Raising a lower bound one operator at a time: 4 electrons in 4 orbitals of formaldehyde oxide with its C–O2 bond stretched to 2.05 Å

Formaldehyde oxide (CH₂O₂, SMILES C=[O+][O-], with its heavy atoms numbered from the left), with its C–O2 bond stretched from 1.25 to 2.05 Å. It lies in the xy plane. Bond lengths in Å: O2–O3 1.29. We keep 4 electrons in 4 localized RHF/cc-pVDZ orbitals, and freeze the other 20. Filled in the mean field: 1 = π(O2–O3), 2 = sp(C). Empty: 3 = pz(C), 4 = σ*(C–O2–O3).

Let a_p and b_p remove an up and a down electron from orbital p, and E_pq = a_p†a_q + b_p†b_q. Then H = Σ h_pq E_pq + ½ Σ (pq|rs) (E_pq E_rs − δ_qr E_ps) is defined by these rounded integrals, with h_pq = h_qp and (pq|rs) = (qp|rs) = (rs|pq). Any others are set to zero. That can drop small repulsion integrals, apart from their mean field, which we add to h. With that and the rounding, this H is only a model of the active space. Energies are in millihartree.
h11 = −1667, h22 = −1653, h33 = −1310, h44 = −1398, h12 = −107, h14 = 50, h24 = 42
(11|11) = 591, (11|22) = 283, (11|33) = 207, (11|44) = 534, (22|22) = 599, (22|33) = 513, (22|44) = 365, (33|33) = 606, (33|44) = 278, (44|44) = 590
(12|12) = 22, (14|14) = 166, (23|23) = 61, (24|24) = 78, (34|34) = 8
(11|12) = −7, (11|14) = 58, (11|24) = −97, (22|12) = 15, (22|14) = −59, (22|24) = 96, (33|14) = −41, (33|24) = 107, (44|12) = 28, (44|14) = −57, (44|24) = −85
(12|14) = −56, (12|24) = −10, (13|23) = −3, (14|24) = 5, (23|34) = 20

E₀ is the lowest energy of this finite-basis H for N↑ = 2 up and N↓ = 2 down electrons. Write u_p = a_p†a_p and d_p = b_p†b_p for the occupations. ⟨H⟩ is linear in the moments, the expectation values of normal-ordered products, which make up the reduced density matrices (RDMs). As H is real, we can take the state to be real, so that a product and its adjoint have the same moment. We also average every state over exchanging up and down, so that ⟨d1⟩ = ⟨u1⟩ and so on. Minimizing ⟨H⟩ over all values of the moments that meet a chosen set of necessary conditions is a semidefinite program, and gives a lower bound (the variational 2-RDM method, or bootstrap).

The N-representability conditions that we impose are:
- Sum rules: ⟨(N↑ − 2)X⟩ = ⟨(N↓ − 2)X⟩ = 0, where X is 1, a_p†a_q or b_p†b_q.
- Box bounds: a product of occupations has a moment between 0 and 1, and any other moment is within ±0.5.
- ⟨A†A⟩ ≥ 0 for each single operator A that is a product of one or two creators or annihilators.
- The square O†O has ⟨O†O⟩ ≥ 0 for every real combination O of the operators in a chosen basis, so that their moment matrix ⟨A†B⟩ is positive semidefinite. It has a block for each way of changing N↑ and N↓, up to exchanging them: a†a (with b†b and 1), a†b, aa, ba, a†a†, a†b†, a and a†. Complete blocks give the P (pair), Q (hole pair) and G (particle–hole) conditions.

This H is small enough to diagonalize, so we do that first. To make a trial state, we take the main kets of the exact lowest state, and optimize and round their amplitudes. This trial state, which we don't normalize, gives an upper bound. In its kets, pq creates the singlet pair a_p†b_q† + a_q†b_p†, and pp creates a_p†b_p†.
ψ = 50|11 22⟩ − 11|22 44⟩ − 8|11 33⟩ − 3|11 44⟩ − 2|12 33⟩ − 2|14 22⟩ + 2|33 44⟩ − |24 33⟩
Its energy is U ≈ −4412.585, and its correlation energy, counted from its first ket, is 51. The orbitals hold 1.90, 1.94, 0.06 and 0.10 electrons. By the gap we mean U minus the lower bound, and by a gain or loss a rise or fall of the lower bound. We also solve with complete blocks beforehand, and use that bound and E₀ to judge our progress and decide when to stop.

We start with the operators that act only within orbitals {1, 4} or {2, 3}:
Complete blocks: a, a†
Block a†a: 1, u1, a1†a4, u2, a2†a3, a3†a2, u3, a4†a1, u4, d1, b1†b4, d2, b2†b3, b3†b2, d3, b4†b1, d4
Block a†b: a1†b1, a1†b4, a2†b2, a2†b3, a3†b2, a3†b3, a4†b1, a4†b4
Block aa: a4a1, a3a2
Block ba: b1a1, b4a1, b2a2, b3a2, b2a3, b3a3, b1a4, b4a4
Block a†a†: a1†a4†, a2†a3†
Block a†b†: a1†b1†, a1†b4†, a2†b2†, a2†b3†, a3†b2†, a3†b3†, a4†b1†, a4†b4†
The bound is then −5930.

At each step we look for single operators or small groups that would rule out the current minimizer, and shortlist them, mainly by cheap estimates that use ψ. We try each candidate by solving again, and keep the one that raises the bound most per operator. Those that we show or work through are picked afterwards: the winner, and a sample that favours large gains and violations. Choices are made before rounding, and ties or very near ties are broken arbitrarily. Gains, losses and computed bounds follow from the rounded gaps, so a very small gain or loss shows as zero. Moments, matrix entries, weights and other diagnostics are each rounded from unrounded values, so they can disagree in the last digits, or show as zero when small. Numbers are computed in floating point unless they are called proved. Proved bounds are rounded outwards, and the windows between them come from the printed numbers, as do percentages. By the minimizer we mean the optimal moments, taken near their analytic centre if they aren't unique.

In tables, O combines the new operators, and perhaps some already in the basis, so that its square has a negative average at the minimizer.

Steps 1 to 4, showing only what we keep:
step | gap | add | O | ⟨O†O⟩ | in ψ | gain
1 | 1517 | a2†a4 | a2†a4 + 0.7 u3 + 0.7 b1†b4 | −1.3 | 0.04 | 949
2 | 568 | a1†a2 | a1†a2 − 0.9 b1†b4 − 0.8 b4†b1 | −1.2 | 0.69 | 340
3 | 228.2 | b2†b4 | a2†a4 + b2†b4 + 0.8 d3 − 0.6 u1 | −0.49 | 0.35 | 59.5
4 | 168.7 | a2†b4† | a2†b4† + 0.7 a3†b3† − 0.6 a1†b1† | −0.50 | 0.51 | 63.9

The dual solution is a certificate: it writes ⟨H⟩ as the bound plus nonnegative terms, such as weighted squares. A term's slack is its value in ψ, so the slacks add up to the gap and show where the bound, or ψ, falls short. In a tight certificate, an operator's square can therefore have a large weight only if the operator nearly annihilates ψ. A certificate's split into squares isn't unique, so squares that we quote in different places can come from different splits.

Step 5. The gap is 104.8. We try 43 candidates.
Slack in each block or other part of the certificate, leaving out any that rounds to zero: box bounds 52, a†a 22, a†b 1, ba 17, a†b† 13.
The off-diagonal moments that lower the minimizer's energy most, relative to ψ, are ⟨a1†a2⟩ = 0.18 (0.01 in ψ; coefficient −428 in ⟨H⟩, counting every term with this moment), ⟨d3a2†a4⟩ = −0.14 (0.00 in ψ; coefficient 428 in ⟨H⟩) and ⟨d1a2†a4⟩ = 0.12 (0.00 in ψ; coefficient −388 in ⟨H⟩).
As a check, we then solve for each operator not yet in block a†a, with these gains: a1†a3 → 8.6; a2†a1 → 13.2; a3†a1 → 6.8; a3†a4 → 23.2; a4†a2 → 15.3; a4†a3 → 35.9; b1†b2 → 6.4; b1†b3 → 8.6; b2†b1 → 13.6; b3†b1 → 6.8; b3†b4 → 23.2; b4†b2 → 15.9; b4†b3 → 35.9.
And for each not yet in block a†b: a1†b2 → 6.9; a1†b3 → 9.1; a2†b1 → 12.4; a2†b4 → 37.8; a3†b1 → 2.7; a3†b4 → 0.6; a4†b2 → 17.6; a4†b3 → 0.0.
And for each not yet in block aa: a2a1 → 0.0; a3a1 → 0.7; a4a2 → 0.0; a4a3 → 0.0.
And for each not yet in block ba: b2a1 → 5.5; b3a1 → 6.8; b1a2 → 5.5; b4a2 → 8.1; b1a3 → 6.8; b4a3 → 43.2; b2a4 → 8.1; b3a4 → 43.2.
And for each not yet in block a†a†: a1†a2† → 0.0; a1†a3† → 0.0; a2†a4† → 0.7; a3†a4† → 0.0.
And for each not yet in block a†b†: a1†b2† → 30.2; a1†b3† → 4.0; a2†b1† → 28.8; a3†b1† → 4.0; a3†b4† → 25.8; a4†b2† → 7.2; a4†b3† → 25.8.
The best of these is also the best of our candidates. We keep b4a3, which takes a pair from pz(C) and σ*(C–O2–O3). Since b4a3 takes an electron from the nearly empty pz(C), it nearly annihilates ψ, and its square averages to only 0.0018 there. The new certificate has b4a3 in the square of b2a3 + 0.85 b3a2 + 0.82 b4a3, with weight 58, and its cross terms with b4a3 supply all of the coefficient 80 of ⟨a2†b3†b4a3⟩ in ⟨H⟩.

If a square averages to −v at the minimizer, forcing it up to zero should raise the bound by about kv²/2, where k is its stiffness. A new operator often gains more than that, since it allows other squares too. One extra solve gives the stiffness of every square: 1/k = gᵀ(∇²Φ)⁻¹g, where g is the gradient of that average with respect to the independent moments, and Φ = −μ Σ log det is the interior-point solver's barrier, summed over the blocks and scalar inequalities, at the central path's point with μ = gap/200.

Step 6. The gap is 61.6. We try 37 candidates, and show 8.
Terms with most slack, taking at most one from each block: the square of b4a4 + 0.36 b2a2 + 0.2 b1a1 − 0.18 b4a1 + … with weight 185 has 16; the square of a1†a2 + 0.74 u4 + 0.74 u2 − 1.35 + … with weight 126 has 12; the square of a2†b4† + 0.93 a1†b4† + 0.62 a2†b2† − 0.4 a1†b1† + … with weight 118 has 9.
(a) The minimizer has ⟨a1†b3†b2a3⟩ = 0.5 (0.00 in ψ; coefficient −12 in ⟨H⟩), ⟨u2⟩ = 0.67 (0.97 in ψ), ⟨u3⟩ = 0.32, ⟨u1d2⟩ = 0.48 and ⟨u3d3⟩ = 0.02. For O = a1†b2 + 0.9 a3†b3,
⟨O†O⟩ = [⟨u2⟩ − ⟨u1d2⟩] + 0.81[⟨u3⟩ − ⟨u3d3⟩] − 1.8⟨a1†b3†b2a3⟩ = 0.19 + 0.24 − 0.90 = −0.47, against 0.046 in ψ.
Adding a1†b2 would give the enlarged matrix the lowest eigenvalue −0.37, whose eigenvector's square has stiffness 360, which suggests a gain of 25. It gains 7.3.
(b) The minimizer has ⟨a1†b2†b3a3⟩ = 0.5 (0.04 in ψ; coefficient −12 in ⟨H⟩) and ⟨u1⟩ = 0.74. For O = a1†b2† − 0.7 a3†b3†,
⟨O†O⟩ = [1 − ⟨u1⟩ − ⟨u2⟩ + ⟨u1d2⟩] + 0.49[1 − 2⟨u3⟩ + ⟨u3d3⟩] − 1.4⟨a1†b2†b3a3⟩ = 0.07 + 0.19 − 0.70 = −0.44, against 0.43 in ψ.
Adding a1†b2† would give eigenvalue −0.40 and stiffness 460, so we expect 37. It gains 26.2.
(c) The minimizer has ⟨u1u3⟩ = 0.14 and ⟨u2u3⟩ = 0.18. For O = a1†a3 − b2†b3,
⟨O†O⟩ = [⟨u3⟩ − ⟨u1u3⟩] + [⟨u3⟩ − ⟨u2u3⟩] − 2⟨a1†b3†b2a3⟩ = 0.18 + 0.14 − 1.00 = −0.68, against 0.031 in ψ.
Adding a1†a3 would give eigenvalue −0.49 and stiffness 470, so we expect 56. It gains 9.6.
Gains from other candidates: b1†b3 → 9.6; a3†b1 → 3.5; b2a1 and b1a2 → 6.7; a1†b3† → 3.4; a2†b1† → 24.7.
We keep a1†b2†, which puts a pair into π(O2–O3) and sp(C). Since a1†b2† puts an electron into the nearly full sp(C), it nearly annihilates ψ, and its square averages to only 0.0033 there. The new certificate has a1†b2† in the square of a1†b4† − 0.47 a1†b2† + 0.44 a4†b1† + 0.4 a2†b4† + …, with weight 189, and its cross terms with a1†b2† supply −177 of the coefficient −388 of ⟨d1a2†a4⟩ in ⟨H⟩.

Step 7. The gap is 35.4. We try 32 candidates, and show 10.
Slack by part: box bounds 6.0, a†a 12.0, a†b 0.3, ba 8.2, a†b† 8.9.
Terms with most slack: the square of b4a4 + 0.24 b1a1 + 0.23 b2a2 + 0.1 b3a3 + … with weight 275 has 7; the square of d4 + 0.82 u1 − 0.7 a1†a2 − 1.14 + … with weight 171 has 7; the square of a1†b4† + 0.84 a2†b4† + 0.38 a2†b2† − 0.27 a1†b1† + … with weight 197 has 7.
(a) The minimizer has ⟨a1†b3†b2a3⟩ = 0.5 (0.00 in ψ; coefficient −12 in ⟨H⟩), ⟨u2⟩ = 0.77, ⟨u3⟩ = 0.26, ⟨u1d2⟩ = 0.69 and ⟨u3d3⟩ = 0.02. For O = a1†b2 + 0.8 a3†b3,
⟨O†O⟩ = [⟨u2⟩ − ⟨u1d2⟩] + 0.64[⟨u3⟩ − ⟨u3d3⟩] − 1.6⟨a1†b3†b2a3⟩ = 0.08 + 0.15 − 0.80 = −0.57, against 0.046 in ψ.
Adding a1†b2 would give eigenvalue −0.37 and stiffness 600, so we expect 41, except that a gain can't exceed the gap. It gains 7.1.
(b) The minimizer has ⟨u1⟩ = 0.85. For O = a2†b1 + 0.9 a3†b3,
⟨O†O⟩ = [⟨u1⟩ − ⟨u1d2⟩] + 0.81[⟨u3⟩ − ⟨u3d3⟩] − 1.8⟨a1†b3†b2a3⟩ = 0.16 + 0.19 − 0.90 = −0.55, against 0.027 in ψ.
Adding a2†b1 would give eigenvalue −0.33 and stiffness 480, so we expect 26. It gains 8.4.
(c) The minimizer has ⟨u1d3⟩ = 0.19 and ⟨u2d3⟩ = 0.22. For O = b3a2 − b1a3,
⟨O†O⟩ = ⟨u2d3⟩ + ⟨u1d3⟩ − 2⟨a1†b3†b2a3⟩ = 0.22 + 0.19 − 1.00 = −0.59, against 0.027 in ψ.
Adding b1a3 would give eigenvalue −0.33 and stiffness 520, so we expect 28. It gains 5.9.
Gains from other candidates: a1†a3 → 4.6; a4†a2 → 5.4; b1†b3 → 4.6; b2†b1 → 0.2; a3†b4 → 0.6; b2a1 → 0.7; a3†b1† → 4.9.
We keep a2†b1, which moves an electron from π(O2–O3) to sp(C) and flips its spin. The new certificate has a2†b1 in the square of a4†b4 − 0.86 a1†b4 + 0.8 a2†b2 − 0.62 a2†b1 − 0.22 a3†b3 + …, with weight 45, and its cross terms with a2†b1 supply all of the coefficient −12 of ⟨a1†b3†b2a3⟩ in ⟨H⟩.

Step 8. The gap is 27.02. We try 31 candidates.
As a check, we then solve for each operator not yet in block a†a, with these gains: a1†a3 → 0.00; a2†a1 → 0.42; a3†a1 → 0.00; a3†a4 → 1.48; a4†a2 → 5.59; a4†a3 → 0.01; b1†b2 → 0.00; b1†b3 → 0.00; b2†b1 → 0.60; b3†b1 → 0.00; b3†b4 → 1.48; b4†b2 → 5.68; b4†b3 → 0.01.
And for each not yet in block a†b: a1†b2 → 1.27; a1†b3 → 0.00; a2†b4 → 0.65; a3†b1 → 0.00; a3†b4 → 1.33; a4†b2 → 0.01; a4†b3 → 0.00.
And for each not yet in block aa: a2a1 → 0.00; a3a1 → 0.13; a4a2 → 0.00; a4a3 → 0.00.
And for each not yet in block ba: b2a1 → 0.17; b3a1 → 0.07; b1a2 → 0.17; b4a2 → 5.51; b1a3 → 0.58; b2a4 → 5.51; b3a4 → 0.65.
And for each not yet in block a†a†: a1†a2† → 0.00; a1†a3† → 0.00; a2†a4† → 0.13; a3†a4† → 0.00.
And for each not yet in block a†b†: a1†b3† → 0.26; a2†b1† → 1.96; a3†b1† → 0.26; a3†b4† → 0.00; a4†b2† → 1.88; a4†b3† → 0.00.
The best of these is also the best of our candidates. We keep b4†b2, which moves an electron from sp(C) to σ*(C–O2–O3).

Step 9. The gap is 21.34. We try 27 candidates, and show 7.
Slack by part: a†a 10.2, a†b 0.1, ba 3.2, a†b† 7.8.
Terms with most slack: the square of a1†b4† + 0.96 a2†b4† + 0.66 a2†b2† + 0.32 a3†b3† + … with weight 133 has 7; the square of d4 + 0.97 u1 + 0.81 d1 − 1.75 + … with weight 162 has 5.
The minimizer has ⟨a2†b4†b3a3⟩ = −0.16 (−0.01 in ψ; coefficient 80 in ⟨H⟩), ⟨u2d3⟩ = 0.16 (0.00 in ψ), ⟨u3⟩ = 0.18, ⟨u4⟩ = 0.08 and ⟨u3d4⟩ = 0.05. For O = a2†b3 − a3†b4,
⟨O†O⟩ = [⟨u3⟩ − ⟨u2d3⟩] + [⟨u4⟩ − ⟨u3d4⟩] + 2⟨a2†b4†b3a3⟩ = 0.02 + 0.03 − 0.32 = −0.27, against 0.065 in ψ.
Adding a3†b4 would give eigenvalue −0.14 and stiffness 450, so we expect 4.4. It gains 3.17.
Other candidates:
add | lowest eigenvector of the enlarged matrix | eigenvalue −v | eigenvector's square in ψ | k | kv²/2 | gain
a3†a4 | 0.7 a3†a4 + 0.6 b2†b3 + 0.3 a2†a3 + 0.1 a3†a2 + … | −0.12 | 0.020 | 570 | 4.1 | 3.50
a4†a2 | 0.5 b2†b4 + 0.4 a2†a4 + 0.3 u3 + 0.08 a4†a2 + … | −0.0033 | 0.011 | 130000 | 0.71 | 0.93
b3†b4 | 0.7 b3†b4 + 0.6 a2†a3 + 0.3 b2†b3 + 0.1 b3†b2 + … | −0.12 | 0.020 | 570 | 4.1 | 3.50
b4a2 | 0.7 b3a3 + 0.7 b4a2 + 0.1 b2a2 − 0.08 b4a1 + … | −0.15 | 0.018 | 520 | 5.9 | 5.50
b2a4 | 0.7 b3a3 + 0.7 b2a4 + 0.1 b2a2 − 0.08 b1a4 + … | −0.15 | 0.018 | 520 | 5.9 | 5.50
a4†b2† | 0.5 a4†b2† + 0.5 a2†b4† + 0.3 a1†b4† + 0.3 a4†b1† + … | −0.026 | 0.060 | 3700 | 1.3 | 2.46
We keep b4a2, which takes a pair from sp(C) and σ*(C–O2–O3).

Step 10. The gap is 15.84. We try 27 candidates, and show 8.
(a) The minimizer has ⟨a1†b3†b1a3⟩ = −0.06 (0.00 in ψ; coefficient 0 in ⟨H⟩) and ⟨u1⟩ = 0.89 (0.95 in ψ). For A = a1†b1, B = a3†b3 and C = a2†b4,
⟨A†A⟩ = ⟨u1⟩ − ⟨u1d1⟩ = 0.043
⟨A†B⟩ = −⟨a1†b3†b1a3⟩ = 0.0552, ⟨B†B⟩ = ⟨u3⟩ − ⟨u3d3⟩ = 0.111
⟨A†C⟩ = −⟨a1†b2†b1a4⟩ = −0.018, ⟨B†C⟩ = −⟨a2†b3†b4a3⟩ = 0.036, ⟨C†C⟩ = ⟨u4⟩ − ⟨u2d4⟩ = 0.062
So O = A − 0.7B + 0.6C has ⟨O†O⟩ = −0.0094, against 0.0047 in ψ.
Adding a2†b4 would give eigenvalue −0.020 and stiffness 2100, so we expect 0.42. It gains 1.13.
(b) The minimizer has ⟨u1d2⟩ = 0.83 (0.92 in ψ) and ⟨a1†b2†b4a2⟩ = −0.04 (0.00 in ψ; coefficient −40 in ⟨H⟩). For A = a1†b2†, B = a2†b4†, C = a2†b1† and D = a3†b3†,
⟨A†A⟩ = 1 − ⟨u1⟩ − ⟨u2⟩ + ⟨u1d2⟩ = 0.051
⟨A†B⟩ = ⟨a1†b2†b4a2⟩ = −0.038, ⟨B†B⟩ = 1 − ⟨u2⟩ − ⟨u4⟩ + ⟨u2d4⟩ = 0.048
⟨A†C⟩ = ⟨a1†b2†b1a2⟩ = −0.024, ⟨B†C⟩ = −⟨a1†a4⟩ + ⟨d2a1†a4⟩ = −0.021, ⟨C†C⟩ = 1 − ⟨u1⟩ − ⟨u2⟩ + ⟨u1d2⟩ = 0.051
⟨A†D⟩ = ⟨a1†b2†b3a3⟩ = 0.082, ⟨B†D⟩ = ⟨a2†b4†b3a3⟩ = 0.007, ⟨C†D⟩ = ⟨a1†b2†b3a3⟩ = 0.08, ⟨D†D⟩ = 1 − 2⟨u3⟩ + ⟨u3d3⟩ = 0.75
So O = A + 0.9B + 0.8C − 0.2D has ⟨O†O⟩ = −0.045, against 0.045 in ψ.
Adding a2†b1† would give eigenvalue −0.038 and stiffness 1500, so we expect 1.1. It gains 2.41.
Gains from other candidates: a2†a1, b1†b2 and b2†b1 → 1.58; a2†a1 and b2†b1 → 1.52; a4†a2 → 1.30; b2†b1 → 0.57; b1a2 → 0.72; b3a4 → 1.07.
We keep a2†b1†, which puts a pair into π(O2–O3) and sp(C).

Step 11. The gap is 13.43. We try 33 candidates, and show 9.
Slack by part: a†a 6.5, a†b 0.2, ba 4.4, a†b† 2.3.
The minimizer has ⟨a1†b3†b4a3⟩ = −0.05 (0.00 in ψ; coefficient 0 in ⟨H⟩) and ⟨a2†b3†b4a3⟩ = −0.027 (0.000 in ψ; coefficient 80 in ⟨H⟩). For A = a1†b4, B = a2†b4, C = a3†b3 and D = a4†b1,
⟨A†A⟩ = ⟨u4⟩ − ⟨u1d4⟩ = 0.0654
⟨A†B⟩ = −⟨d4a1†a2⟩ = −0.0094, ⟨B†B⟩ = ⟨u4⟩ − ⟨u2d4⟩ = 0.053
⟨A†C⟩ = −⟨a1†b3†b4a3⟩ = 0.0454, ⟨B†C⟩ = −⟨a2†b3†b4a3⟩ = 0.027, ⟨C†C⟩ = ⟨u3⟩ − ⟨u3d3⟩ = 0.085
⟨A†D⟩ = −⟨a1†b1†b4a4⟩ = 0.212, ⟨B†D⟩ = −⟨a1†b2†b4a4⟩ = 0.021, ⟨C†D⟩ = −⟨a1†b3†b4a3⟩ = 0.045, ⟨D†D⟩ = ⟨u1⟩ − ⟨u1d4⟩ = 0.90
So O = A + 0.5B − 0.5C − 0.2D has ⟨O†O⟩ = −0.012, against 0.0018 in ψ.
Adding a2†b4 would give eigenvalue −0.010 and stiffness 4500, so we expect 0.23. It gains 0.66.
Other candidates:
add | eigenvector | −v | in ψ | k | kv²/2 | gain
a4†a2 | 0.5 b2†b4 + 0.4 a2†a4 − 0.4 u1 + 0.07 a4†a2 + … | −0.0031 | 0.010 | 250000 | 1.2 | 1.27
a4†a3, b1†b3 | 0.7 b2†b3 + 0.4 a2†a3 + 0.4 a4†a3 + 0.3 b1†b3 + … | −0.0057 | 0.0060 | 3900 | 0.06 | 0.14
b2†b1 | 0.6 b2†b1 − 0.5 a1†a2 − 0.4 a1†a4 + 0.3 d4 + … | −0.010 | 0.014 | 5600 | 0.28 | 0.55
a1†b2, a2†b4, a4†b2 | 0.7 a1†b4 − 0.4 a3†b3 + 0.4 a2†b4 + 0.3 a2†b2 + … | −0.015 | 0.0046 | 5500 | 0.62 | 1.31
b2a1 | b3a3 + 0.2 b2a2 − 0.09 b2a1 + 0.09 b4a1 + … | −0.0070 | 0.0061 | 13000 | 0.32 | 0.63
b1a3 | 0.6 b3a2 + 0.5 b4a3 + 0.5 b2a3 − 0.3 b1a3 | −0.010 | 0.0017 | 2900 | 0.15 | 0.32
b3a4 | 0.6 b3a2 + 0.6 b2a3 + 0.4 b4a3 + 0.4 b3a4 | −0.010 | 0.0012 | 6200 | 0.31 | 0.74
a2†a4† | 0.7 a1†a4† + 0.7 a2†a4† | −0.0059 | 0.0062 | 7700 | 0.13 | 0.17
We keep a4†a2, which moves an electron from sp(C) to σ*(C–O2–O3). To see why b2†b4 and a4†a2 go together, note that b2†b4|11 44⟩ = a4†a2|11 22⟩. These kets have amplitudes −3 and 50 in ψ, so they cancel in b2†b4 + 0.06 a4†a2. Its square averages to 0.0019 in ψ, against 0.0052 for b2†b4 alone.

Step 12. The gap is 12.16. We try 29 candidates, and show 7.
Terms with most slack: the square of d4 + 0.82 u1 + 0.66 d1 − 1.3 + … with weight 270 has 5.2; the square of b4a4 + 0.26 b3a3 + 0.23 b1a1 − 0.21 b4a2 + … with weight 317 has 2.6.
add | eigenvector | −v | in ψ | k | kv²/2 | gain
a1†a3, a3†a4, b4†b3 | 0.6 a2†a3 + 0.5 b4†b3 + 0.4 a1†a3 − 0.3 a3†a4 + … | −0.0088 | 0.013 | 4400 | 0.17 | 0.38
b2†b1 | 0.6 b2†b1 − 0.4 a1†a2 + 0.3 d4 − 0.3 a1†a4 + … | −0.010 | 0.013 | 5000 | 0.25 | 0.59
b4†b3 | 0.7 a2†a3 + 0.6 b2†b3 + 0.2 b4†b3 + 0.1 b3†b2 + … | −0.0010 | 0.0042 | 16000 | 0.01 | 0.02
a2†b4 | 0.7 a1†b4 − 0.5 a3†b3 + 0.4 a2†b4 + 0.2 a2†b2 + … | −0.011 | 0.0017 | 4200 | 0.25 | 0.65
a3a1 | 0.8 a3a2 − 0.6 a3a1 | −0.0069 | 0.0057 | 7800 | 0.19 | 0.19
b1a2 | b3a3 + 0.2 b4a1 + 0.2 b2a2 − 0.09 b1a2 + … | −0.0064 | 0.0063 | 13000 | 0.27 | 0.52
b3a4 | 0.6 b3a2 + 0.6 b2a3 + 0.4 b4a3 + 0.4 b3a4 | −0.0091 | 0.0012 | 7000 | 0.29 | 0.67
We keep b3a4, which takes a pair from pz(C) and σ*(C–O2–O3).

Step 13. The gap is 11.49. We try 26 candidates, and show 8.
add | eigenvector | −v | in ψ | k | kv²/2 | gain
b2†b1 | 0.6 b2†b1 − 0.4 a1†a2 + 0.4 d4 − 0.3 d2 + … | −0.011 | 0.011 | 4600 | 0.28 | 0.69
a2†b4 | 0.7 a1†b4 − 0.4 a3†b3 + 0.4 a2†b4 − 0.2 a1†b1 + … | −0.0076 | 0.0019 | 7500 | 0.22 | 0.56
a3a1 | 0.8 a3a2 − 0.6 a3a1 | −0.0087 | 0.0052 | 7200 | 0.27 | 0.27
b2a1 | b3a3 + 0.2 b2a2 + 0.09 b1a4 − 0.09 b2a1 + … | −0.0069 | 0.0051 | 13000 | 0.31 | 0.66
b3a1, b1a3 | 0.6 b4a3 − 0.6 b3a4 + 0.4 b3a1 − 0.4 b1a3 + … | −0.015 | 0.0090 | 770 | 0.09 | 0.18
b1a2 | b3a3 + 0.2 b2a2 + 0.2 b4a1 − 0.1 b1a2 + … | −0.0071 | 0.0068 | 11000 | 0.28 | 0.55
a2†a4† | 0.8 a1†a4† + 0.6 a2†a4† | −0.0087 | 0.0052 | 7200 | 0.27 | 0.27
a1†b3†, a3†b1† | 0.7 a2†b3† + 0.7 a3†b2† + 0.2 a1†b3† + 0.2 a3†b1† | −0.0048 | 0.0074 | 2500 | 0.03 | 0.06
We keep b2†b1, which moves an electron from π(O2–O3) to sp(C).

Step 14. The gap is 10.80. We try 29 candidates, and show 7.
(a) The minimizer has ⟨a1†b3†b4a3⟩ = −0.04 (0.00 in ψ; coefficient 0 in ⟨H⟩). For A = a1†b4, B = a3†b3, C = a2†b4 and D = a4†b1,
⟨A†A⟩ = ⟨u4⟩ − ⟨u1d4⟩ = 0.0614
⟨A†B⟩ = −⟨a1†b3†b4a3⟩ = 0.0406, ⟨B†B⟩ = ⟨u3⟩ − ⟨u3d3⟩ = 0.081
⟨A†C⟩ = −⟨d4a1†a2⟩ = −0.0063, ⟨B†C⟩ = −⟨a2†b3†b4a3⟩ = 0.016, ⟨C†C⟩ = ⟨u4⟩ − ⟨u2d4⟩ = 0.049
⟨A†D⟩ = −⟨a1†b1†b4a4⟩ = 0.2101, ⟨B†D⟩ = −⟨a1†b3†b4a3⟩ = 0.041, ⟨C†D⟩ = −⟨a1†b2†b4a4⟩ = 0.010, ⟨D†D⟩ = ⟨u1⟩ − ⟨u1d4⟩ = 0.904
So O = A − 0.4B + 0.3C − 0.2D has ⟨O†O⟩ = −0.0039, against 0.0011 in ψ.
Adding a2†b4 would give eigenvalue −0.0048 and stiffness 18000, so we expect 0.21. It gains 0.56.
(b) The minimizer has ⟨a1†b2†b3a3⟩ = 0.063 (0.036 in ψ; coefficient −12 in ⟨H⟩), ⟨u2d2⟩ = 0.86 (0.97 in ψ), ⟨u1d2⟩ = 0.86, ⟨u3d3⟩ = 0.0289, ⟨d2a1†a2⟩ = 0.03 and ⟨a2†b2†b3a3⟩ = −0.157. For O = b3a3 + 0.2 b2a2 − 0.1 b2a1,
⟨O†O⟩ = ⟨u3d3⟩ + 0.04⟨u2d2⟩ + 0.01⟨u1d2⟩ + 0.4⟨a2†b2†b3a3⟩ − 0.2⟨a1†b2†b3a3⟩ − 0.04⟨d2a1†a2⟩ = 0.0289 + 0.0344 + 0.0086 − 0.0628 − 0.0126 − 0.0012 = −0.0047, against 0.0073 in ψ.
Adding b2a1 would give eigenvalue −0.0050 and stiffness 18000, so we expect 0.23. It gains 0.52.
Gains from other candidates: b1†b2 → 0.15; a1†b2 → 0.14; b2a1 and b1a2 → 0.66; b3a1 → 0.14; b1a2 → 0.50.
We keep a2†b4, which moves an electron from σ*(C–O2–O3) to sp(C) and flips its spin. The new certificate has a2†b4 in the square of a1†b4 + 0.64 a4†b4 − 0.38 a2†b2 + 0.36 a2†b4 − 0.18 a4†b1 + …, with weight 101, and its cross terms with a2†b4 supply 13 of the coefficient 20 of ⟨a1†b2†b4a4⟩ in ⟨H⟩.

Step 15. The gap is 10.24. We try 24 candidates.
As a check, we then solve for each operator not yet in block a†a, with these gains: a1†a3 → 0.00; a2†a1 → 0.06; a3†a1 → 0.03; a3†a4 → 0.00; a4†a3 → 0.00; b1†b2 → 0.10; b1†b3 → 0.00; b3†b1 → 0.03; b3†b4 → 0.00; b4†b3 → 0.00.
And for each not yet in block a†b: a1†b2 → 0.18; a1†b3 → 0.00; a3†b1 → 0.00; a3†b4 → 0.00; a4†b2 → 0.05; a4†b3 → 0.00.
And for each not yet in block ba: b2a1 → 0.40; b3a1 → 0.20; b1a2 → 0.38; b1a3 → 0.20; b2a4 → 0.03.
And for each not yet in block a†b†: a1†b3† → 0.00; a3†b1† → 0.00; a3†b4† → 0.00; a4†b2† → 0.01; a4†b3† → 0.00.
The best of these is also the best of our candidates. We keep b2a1, which takes a pair from π(O2–O3) and sp(C).

Step 16. The gap is 9.84. We try 18 candidates, and show 7.
Slack by part: a†a 4.9, a†b 0.3, ba 2.9, a†b† 1.7.
The minimizer has ⟨a2†b3†b2a3⟩ = −0.0473 (0.00 in ψ; coefficient 122 in ⟨H⟩), ⟨a1†b3†b2a3⟩ = 0.030 (0.000 in ψ; coefficient −12 in ⟨H⟩), ⟨u1d3⟩ = 0.067, ⟨u2d3⟩ = 0.0648, ⟨u3d4⟩ = 0.045, ⟨d3a1†a2⟩ = 0.002, ⟨d3a1†a4⟩ = 0.014, ⟨d3a2†a4⟩ = −0.0175 and ⟨a2†b3†b4a3⟩ = −0.0140. For O = b2a3 + 0.9 b3a2 + 0.8 b3a4 − 0.6 b3a1,
⟨O†O⟩ = 1.81⟨u2d3⟩ + 0.64⟨u3d4⟩ + 0.36⟨u1d3⟩ + 1.8⟨a2†b3†b2a3⟩ + 1.6⟨a2†b3†b4a3⟩ − 1.2⟨a1†b3†b2a3⟩ + 1.44⟨d3a2†a4⟩ − 1.08⟨d3a1†a2⟩ − 0.96⟨d3a1†a4⟩ = 0.1702 (diagonal) − 0.1843 (cross terms) = −0.0141, against 0.0054 in ψ.
Adding b3a1 would give eigenvalue −0.0053 and stiffness 10000, so we expect 0.14. It gains 0.21.
Gains from other candidates: a2†a1 → 0.15; b1†b2 → 0.03; b1†b3 and b4†b3 → 0.00; a1†b2 → 0.14; b1a3 → 0.21; a4†b2† → 0.04.
We keep b3a1, which takes a pair from π(O2–O3) and pz(C).

With 16 operators added, the bound is −4422.22 and the gap is 9.63. We stop here, because little is left to gain in this way.

To judge what completing one block would gain, we can add up kv²/2 over the negative eigenvectors that it would have at the last minimizer:
block | lowest eigenvalue | Σ kv²/2 | gain
a†a | −0.010 | 0.18 | 0.26
a†b | −0.0091 | 0.09 | 0.29
aa | 0.0027 | 0 | 0.00
ba | −0.00078 | 0.08 | 0.19
a†a† | 0.0027 | 0 | 0.00
a†b† | −0.0052 | 0.05 | 0.15
Completing every block, which gives all of P, Q and G, would leave a gap of 8.32. Adding the T1 and T2 conditions as well, ⟨O†O + OO†⟩ ≥ 0 for every cubic O, would leave 1.171.

To see which of the first 15 choices still matter, we take each out of the final basis in turn:
operators | gain when added | loss if removed now
a2†a4 | 949 | 8.86
a1†a2 | 340 | 1.84
b2†b4 | 59.5 | 8.30
a2†b4† | 63.9 | 2.32
b4a3 | 43.2 | 0.55
a1†b2† | 26.2 | 1.94
a2†b1 | 8.4 | 0.21
b4†b2 | 5.68 | 1.36
b4a2 | 5.50 | 7.37
a2†b1† | 2.41 | 1.65
a4†a2 | 1.27 | 1.23
b3a4 | 0.67 | 0.87
b2†b1 | 0.69 | 0.50
a2†b4 | 0.56 | 0.45
b2a1 | 0.40 | 0.41

The sum-of-squares certificate for the conditions that we chose, rounded to rational numbers and verified in exact arithmetic, proves E₀ ≥ −4422.22. These are some of its main squares:
weight | operator | slack
313 | b4a4 + 0.23 b1a1 − 0.23 b4a2 − 0.15 b1a4 + … | 2.0
233 | a1†b1† + 0.32 a4†b1† − 0.28 a2†b4† + 0.24 a4†b4† + … | 0.3
225 | b3a3 + 0.19 b2a2 + 0.18 b4a2 + 0.09 b1a4 + … | 0.7
215 | d4 + 0.92 u1 + 0.8 d1 − 1.58 + … | 4.3
92 | a1†b4 − 0.49 a2†b2 + 0.25 a2†b4 − 0.22 a4†b1 + … | 0.1
70 | a1†a4 − 0.55 b2†b1 − 0.44 b2†b4 − 0.4 + … | 0.5
Note that b4a4|22 44⟩ = b1a1|11 22⟩. These kets have amplitudes −11 and 50 in ψ, so they cancel in b4a4 + 0.22 b1a1. Its square averages to 0.0035 in ψ, against 0.049 for b4a4 alone.

With the trial state, we have proved −4422.22 ≤ E₀ ≤ −4412.58, a window of 9.64, or 19% of ψ's correlation energy. Our earlier diagonalization gave E₀ ≈ −4413.76, so the lower bound is off by 8.46 and the upper by 1.18.